Confining the equilibrium size of ¹Σg⁺ in two electrons on five charges 1/2 (line)

Two electrons move in the continuum around fixed point charges: X(1), X(2), X(3), X(4) and X(5) lie on a line in that order, with spacing R. In atomic units Ĥ = h₁ + h₂ + 1/r₁₂ + C/R, with h = −∇²/2 − (1/2)/r_X(1) − (1/2)/r_X(2) − (1/2)/r_X(3) − (1/2)/r_X(4) − (1/2)/r_X(5). Here C/R is the centres' exact repulsion, so C is 4·(1/4)/1 + 3·(1/4)/2 + 2·(1/4)/3 + (1/4)/4 ≈ 1.604. The point group is D∞h, of whose rotations about the z axis only multiples of 45° are used to sort the states. E(R) is the lowest level in ¹Σg⁺ (totally symmetric). Where is its minimum, with the shape held fixed?

Bounds are rounded outwards (lower ones down, upper ones up), C is rounded down in the bound for small R, and each chord's constant term comes from its rounded slope. Gaps and percentages come from the printed numbers, and the gaps are rounded up.

At each size, h is replaced by certified lower bounds on its levels, and 1/r₁₂ by the smaller (Q r₁₂ Q)⁻¹ on a set Q of orbital pairs. That is Bazley's lower bound on E, and it also gives a ρ below the next level. A normalized ψ of K correlated Gaussians gives the upper bound λ, with residual r = (Ĥ − λ)ψ. For a shift c that makes Ĥ + c positive, (Ĥ − E)(Ĥ − ρ)/(Ĥ + c) ≥ 0. This weighted form of Temple's inequality puts E within the gap μ(ρ + c)/(ρ − λ) of λ, for a certified μ ≥ ⟨r|(Ĥ + c)⁻¹|r⟩, rounded up far enough to cover the rounding of λ. An uncertified scan with a small basis locates the well and guides the choice of sizes. At R = 1.85, where ρ = −0.273 and c = 1.603:

K | λ | weighted gap
8 | −0.5167 | 0.0113·1.33/0.2437 ≤ 0.0617
16 | −0.5208 | 0.00275·1.33/0.2478 ≤ 0.0148
32 | −0.52174 | 0.000529·1.33/0.24874 ≤ 0.00283
64 | −0.521923 | 6.67×10⁻⁵·1.33/0.248923 ≤ 0.000357
128 | −0.5219455 | 6.19×10⁻⁶·1.33/0.2489455 ≤ 0.0000331
256 | −0.52194751 | 5.94×10⁻⁷·1.33/0.24894751 ≤ 0.00000318

The well's lowest upper bound is U = −0.52194751, at R = 1.85. Other sizes, each with its own c, can do with fewer Gaussians where they lie well above that:

R | Bazley | ρ | K | λ | weighted gap | best lower bound L | seconds
0.9 | −0.3605 | 0.175 | 8 | −0.3391 | 0.0104·2.513/0.5141 ≤ 0.0509 | −0.3605 | 5.3
1.5 | −0.5193 | −0.255 | 64 | −0.511254 | 5.70×10⁻⁵·1.486/0.256254 ≤ 0.000331 | −0.511585 | 8.2
1.75 | −0.5269 | −0.252 | 128 | −0.5212362 | 6.42×10⁻⁶·1.402/0.2692362 ≤ 0.0000335 | −0.5212697 | 17
1.823 | −0.5273 | −0.268 | 256 | −0.52188996 | 6.07×10⁻⁷·1.363/0.25388996 ≤ 0.00000326 | −0.52189322 | 48
1.843 | −0.5273 | −0.272 | 256 | −0.52194131 | 6.17×10⁻⁷·1.348/0.24994131 ≤ 0.00000333 | −0.52194464 | 53
1.85 | −0.5274 | −0.273 | 256 | −0.52194751 | 5.94×10⁻⁷·1.33/0.24894751 ≤ 0.00000318 | −0.52195069 | 70
1.865 | −0.5270 | −0.276 | 256 | −0.52194097 | 6.27×10⁻⁷·1.334/0.24594097 ≤ 0.00000341 | −0.52194438 | 58
1.885 | −0.5269 | −0.279 | 256 | −0.52189187 | 5.94×10⁻⁷·1.34/0.24289187 ≤ 0.00000328 | −0.52189515 | 55
1.96 | −0.5257 | −0.292 | 128 | −0.5213326 | 6.49×10⁻⁶·1.3/0.2293326 ≤ 0.0000368 | −0.5213694 | 17
2.25 | −0.5188 | −0.326 | 64 | −0.515158 | 7.20×10⁻⁵·1.192/0.189158 ≤ 0.000454 | −0.515612 | 8.7
3.5 | −0.4681 | −0.358 | 8 | −0.4627 | 0.00981·0.824/0.1047 ≤ 0.0773 | −0.4681 | 5.8
7.5 | −0.3570 | −0.319 | 8 | −0.3532 | 0.00549·0.828/0.0342 ≤ 0.1330 | −0.3570 | 12
16 | −0.2959 | −0.289 | 8 | −0.29551 | 0.000185·1.121/0.00651 ≤ 0.03186 | −0.2959 | 12

Scaling lengths by R turns R²Ĥ into a kinetic energy plus R times a fixed potential, so R²E is concave and lies above its chords. Between sizes a and b, R²(E − U) is therefore at least its own chord less |U|(R − a)(b − R). Give each size with L > U the reach w = R√((L − U)/|U|), rounded down. By Cauchy–Schwarz, E stays above U between two sizes whose reaches add up to more than the step between them:

R | L − U | w | w + next w, against the step
0.9 | 0.16144751 | 0.5 | 0.711 > 0.6
1.5 | 0.01036251 | 0.211 | 0.274 > 0.25
1.75 | 0.00067781 | 0.063 | 0.0815 > 0.073
1.823 | 0.00005429 | 0.0185 | 0.02282 > 0.02
1.843 | 0.00000287 | 0.00432 | —
1.85 | −0.00000318 | no reach | —
1.865 | 0.00000313 | 0.00456 | 0.02336 > 0.02
1.885 | 0.00005236 | 0.0188 | 0.084 > 0.075
1.96 | 0.00057811 | 0.0652 | 0.3122 > 0.29
2.25 | 0.00633551 | 0.247 | 1.367 > 1.25
3.5 | 0.05384751 | 1.12 | 5.33 > 4
7.5 | 0.16494751 | 4.21 | 14.71 > 8.5
16 | 0.22604751 | 10.5 | —

For small R, uniting the centres and dropping the electrons' repulsion (1s², charge 5/2) gives E ≥ −6.25 + 1.6041/R, which is at least 1.77 up to R = 0.2. Its reach there is 0.419, and 0.919 > 0.7 joins it to R = 0.9. For large R, the lowest level of h is above −0.2189 at R = 16 and never falls on stretching (Lieb and Simon), so from there on E ≥ −0.4378 > U. Over all R, then, E is lowest between R = 1.843 and 1.865 (±0.59%). The chords there, rounded down to R²E ≥ 1.78504798 − 1.93049958R and 1.79815351 − 1.93758365R, keep E above −0.5219508 and −0.5219564, so that minimum is in [−0.5219564, −0.52194751]. The minimum is between 0.27194751 and 0.2719564 below separated centres with one 1s electron on a charge 1/2 and one 1s electron on another charge 1/2 (−1/8 − 1/8 = −0.25), a depth known to ±0.0016%. Other ways of breaking up, or of changing shape, may lie lower. Bazley's bounds alone first exceed U at R = 1.5 and 2.25, going outwards.